Quantum Max Cut on a graph with 7 vertices and 11 edges

On 7 qubits, hᵢⱼ = (1 − SWAPᵢⱼ)/2 projects on a singlet. Bound the top eigenvalue λ of Σ hᵢⱼ over the 11 edges 1–2, 1–6, 2–3, 2–6, 2–7, 3–4, 3–5, 4–5, 4–7, 5–6, 6–7.

Bounds are rounded outwards (lower ones down, upper ones up). Percentages come from the printed bounds, and the share of λ that the matching achieves is rounded down.

Any state's score bounds λ from below. A maximum cut, {1,3,5,7} | {2,4,6}, misses 2–6, 3–5, and scores 9/2 as a product state. Singlets on the matching 1–6, 3–5, 4–7 leave 1/4 on the other edges, and score 3 + 8/4 = 5.

From above, a star of d edges has Σh ≤ (d+1)/2, so the positive parts of 2⟨h⟩ − 1 form a fractional matching. Its dual, yᵢ + yⱼ ≥ 1 with y = 1/2 on every vertex, gives λ ≤ (11 + 3.5)/2 = 7.25.

Squares of Hermitian operators are nonnegative, and expand by h² = h and {hᵢⱼ, hᵢₖ} = (hᵢⱼ + hᵢₖ − hⱼₖ)/2. Images are under (2 6)(3 5).
  (8 − 4h₁₂ − 5h₂₃ − 2(h₂₆ + h₂₇))² = 64 − 30h₁₂ − 35h₂₃ − 17(h₂₆ + h₂₇) − 10h₁₃ − 4(h₁₆ + h₁₇) − 5(h₃₆ + h₃₇) − 2h₆₇, weight 3, 2 images
  (7 − 2(h₂₇ + h₆₇) − 5h₄₇)² = 49 − 17(h₂₇ + h₆₇) − 35h₄₇ − 5(h₂₄ + h₄₆) − 2h₂₆, weight 3
  (3 − 2(h₁₂ + h₁₆ + h₂₆))² = 9 − 6(h₁₂ + h₁₆ + h₂₆), weight 1
  (3 − 2(h₃₄ + h₃₅ + h₄₅))² = 9 − 6(h₃₄ + h₃₅ + h₄₅), weight 18
The weighted sum is ≥ 0, with constant 2×3×64 + 3×49 + 9 + 18×9 = 702. Dropping non-edges, each coefficient of −h should reach 108:
  1–2, 1–6: 3×30 + 3×4 + 6 = 108
  2–3, 5–6: 3×35 = 105, short by 3 each
  2–6: 2×3×17 + 3×2 + 6 = 114
  2–7, 6–7: 2×3×17 + 3×2 = 108
  3–4, 4–5: 18×6 = 108
  3–5: 18×6 = 108
  4–7: 3×35 = 105, short by 3
Since h ≤ 1, λ ≤ (702 + 9)/108 < 6.5834.

Diagonalization certifies 6.08301 ≤ λ ≤ 6.08302. Measured from the lower end, the stars are 19% off and these squares 8.2%. At level k of a hierarchy, a semidefinite program finds the best sum of squares of degree-k polynomials in Paulis or swaps:
  Pauli level 1 (13 moments): λ ≤ 8.2454, 36% off
  swap level 1 (70 moments): λ ≤ 6.1619, 1.3% off
  Pauli level 2 (70 moments): λ ≤ 6.1060, 0.38% off
  swap level 2 (127 moments, 0.5 s): λ ≤ 6.08302, <0.001% off

Uncertified ⟨h⟩ at swap level 1 (in brackets, the top eigenstate), for one edge of each symmetry class: 0.58 (0.55) on 1–2, 0.75 (0.78) on 2–3, 0.25 (0.24) on 2–6, 0.53 (0.54) on 2–7, 0.50 (0.56) on 3–4, 0.38 (0.24) on 3–5, 0.80 (0.74) on 4–7. The relaxation puts 7.605 on the 21 pairs within {1…7}, where a total spin ≥ 1/2 allows (7 − 1)(7 + 3)/8 = 7.5. That constraint alone gives 6.1348, closing 34% of the gap.

Total spin 7/2 scores 0. For each lower total spin S, the top eigenvalue, and its bound from swap level 1 with ⟨hS²⟩ = S(S+1)⟨h⟩ imposed:
  S = 5/2, irrep [6,1], dimension 7 − 1 = 6: x/2 ≈ 2.809, where x² − 9x + 19 = 0; bound 2.810
  S = 3/2, irrep [5,2], dimension 21 − 7 = 14: 4.882; bound 4.942
  S = 1/2, irrep [4,3], dimension 35 − 21 = 14: 6.083; bound 6.130
Only S = 1/2 has a bound reaching λ.

By the printed squares alone, the matching achieves 5/6.5834 ≥ 75.9% of λ.